Delsarte–Yudin and Cohn–Woo three-point bounds for 13 particles on the sphere S⁷ with the exponential repulsion exp(−1.5r)

N = 13 classical particles lie on the unit sphere in ℝ⁸, and r is the chord between two. The energy E sums exp(−1.5r) over all 78 pairs, and E₀ is its minimum.

Bounds are rounded outwards (lower ones down, upper ones up). The percentages that pairs and triples leave or close come from the printed bounds.

Write exp(−1.5r) as f(t), with t = x·y = 1 − r²/2. The zonal polynomials of S⁷ are P₁ = t, P₂ = (8t² − 1)/7, P₃ = (10t³ − 3t)/7, P₄ = (40t⁴ − 20t² + 1)/21, … By the addition theorem, each structure factor S_k = 1 + (2/13) Σ_pairs P_k(t) is a sum of squares. For h = Σ c_k P_k,
E = 84.5 c₀ − 6.5 h(1) + Σ_pairs (f − h) + 6.5 Σ_(k≥1) c_k S_k,
so E₀ ≥ 84.5 c₀ − 6.5 h(1) if h ≤ f and c₁, c₂, … ≥ 0.

Where should h touch f? The uniform moments are ⟨t^j⟩ = 0, 1/8, 0, … If S₁ to S_m vanished, a particle's 12 partners would have Σ t^j = 13⟨t^j⟩ − 1 = −1, 5/8, −1, … up to j = m. Rule m, the Gauss or Radau quadrature for these sums, puts w partners at each root t of a polynomial. As f's derivatives are nonnegative, its Hermite interpolant there is an h ≤ f. Each has c_k ≥ 0, and proves E₀ ≥ 6.5 Σ w f. The last column is the rule's own 1 + Σ w P_(m+1)(t), which no real configuration can make negative. All entries are calculated from the unrounded t and w.
m | polynomial | t (w) | f(t) | lower bound | S_(m+1)
1 | 12t + 1 | −1/12 (12) | 0.1099 | 8.574 | −0.62
2 | (t + 1)(88t + 3) | −1 (0.61), −0.034 (11.39) | 0.04979, 0.1157 | 8.7588 | 0.55
At m = 3, 32t² + 56t + 3 has a root outside (−1, 1). Rule 2 has S₄ = 2.1, S₅ = 0.30, S₆ = 1.4, S₇ = 0.45, S₈ = 1.7, and nothing negative up to k = 14, so by duality those degrees add nothing.

For an explicit h of degree 2, round the nodes to −1, 0, 0 (doubled where h is tangent). Calculated unrounded and shown to 6 decimals, f's divided differences are
order 0: 0.049787, 0.119873, 0.119873
order 1: 0.070086, 0.127145
order 2: 0.057059
h = 0.049787 + 0.070086(t + 1) + 0.057059(t + 1)t
= 0.119873 + 0.127145t + 0.057059t²
= 0.127006 + 0.127145 P₁ + 0.049926 P₂.
Here f − h = (t + 1)t² f⁽³⁾(ξ)/6 ≥ 0, h(1) = 0.304077 and E₀ ≥ 8.755.

Could real particles follow rule 2? Call its shells A, B. The polynomials ℓ_a = Σ ℓ_ak P_k that are 1 on shell a and 0 on the others are −0.0353 − 1.0353 P₁, 1.0353 + 1.0353 P₁. Sums of their products would be uniform averages, so a pair in shell c, at t, would carry 13 Σ ℓ_ak ℓ_bk P_k(t)/n_k − ℓ_a(1)δ_bc − ℓ_b(1)δ_ac triangles with the other sides a and b, where n_k = 1, 8 counts harmonics. The table uses the unrounded t and ℓ.
ab on c | Gram determinant | count
AA on A | −4 | 0.416
AB on A | −1.069 | −0.804
BB on A | −0.005 | 12.192
AA on B | −1.069 | −0.043
AB on B | −0.005 | 0.655
BB on B | 0.996 | 9.733
The count is negative for AB on A and AA on B. The count is positive, although a negative determinant forbids the triangle, for AA on A, BB on A and AB on B.

For three distinct particles x, y, z let u = x·y, v = x·z, p = y·z − uv and q = (1 − u²)(1 − v²). The zonal polynomials of the azimuths about x become Q₀ = 1, Q₁ = p, Q₂ = (7p² − q)/6, Q₃ = (3p³ − pq)/2, Q₄ = (33p⁴ − 18p²q + q²)/16, Q₅ = (143p⁵ − 110p³q + 15pq²)/48, … Averaged over triples, M_k[i, j] = 11⟨u^i v^j Q_k⟩ + ⟨u^(i+j) (1 − u²)^k⟩ is positive semidefinite, by the same addition theorem, and the Gram determinant requires q ≥ p². A semidefinite program adds this up to total degree D, and interval arithmetic verifies its bound.
D | moments | nearest shells t (w) with w > 0.06, uncertified | lower bound | seconds
4 | 10 | −1 (0.6), −0.06 (7.4), 0.02 (4) | 8.7696 | 0.08
6 | 22 | −0.91 (0.7), −0.08 (3.8), −8×10⁻⁵ (7.4) | 8.7795 | 0.2
8 | 40 | −1 (0.4), −0.97 (0.1), −0.34 (1.4), −0.004 (10.1) | 8.7894 | 0.2
10 | 66 | −1 (0.5), −0.31 (1.6), 0 (9.9) | 8.7895 | 1.3
12 | 101 | −1 (0.5), −0.31 (1.6), 0 (9.9) | no gain | 1.9

The best of 1000 numerical descents has, numerically, 2 kinds of site (9 + 4). Its pairs lie at t = −1 (×2), −1/2 (×9), 0 (×67), where f = 0.04979, 0.07442, 0.1199. Its verified energy gives 8.7895 ≤ E₀ ≤ 8.8009. Random positions average 10.547, so the correlation energy (the amount that the upper bound saves) is 1.746. Pairs alone leave 2.4% of the correlation energy. Triples close 25.7% of that at D = 4, 49.2% at D = 6, 72.7% at D = 8, 72.9% at D = 10 and 72.9% at D = 12, leaving 0.65%.

At D = 6 the gain over pairs (uncertified) falls to 14% without M₁ and 22% without M₂. It stays above 95% without any one of q ≥ p², M₀ and M₃. At D = 10, S₁ to S₄ are 0, 0.030, 0.65, 1.9 in the relaxed optimum (where 0 means under 10⁻⁴) and 0, 0.033, 0.74, 1.7 in the trial. On the trial, the certificate's slack comes from M₂ (86%), pairs off the contacts (9%) and smaller terms (5%). No pair's slack can exceed the gap, so interval bounds on it show that a ground state has every r ≥ 0.58.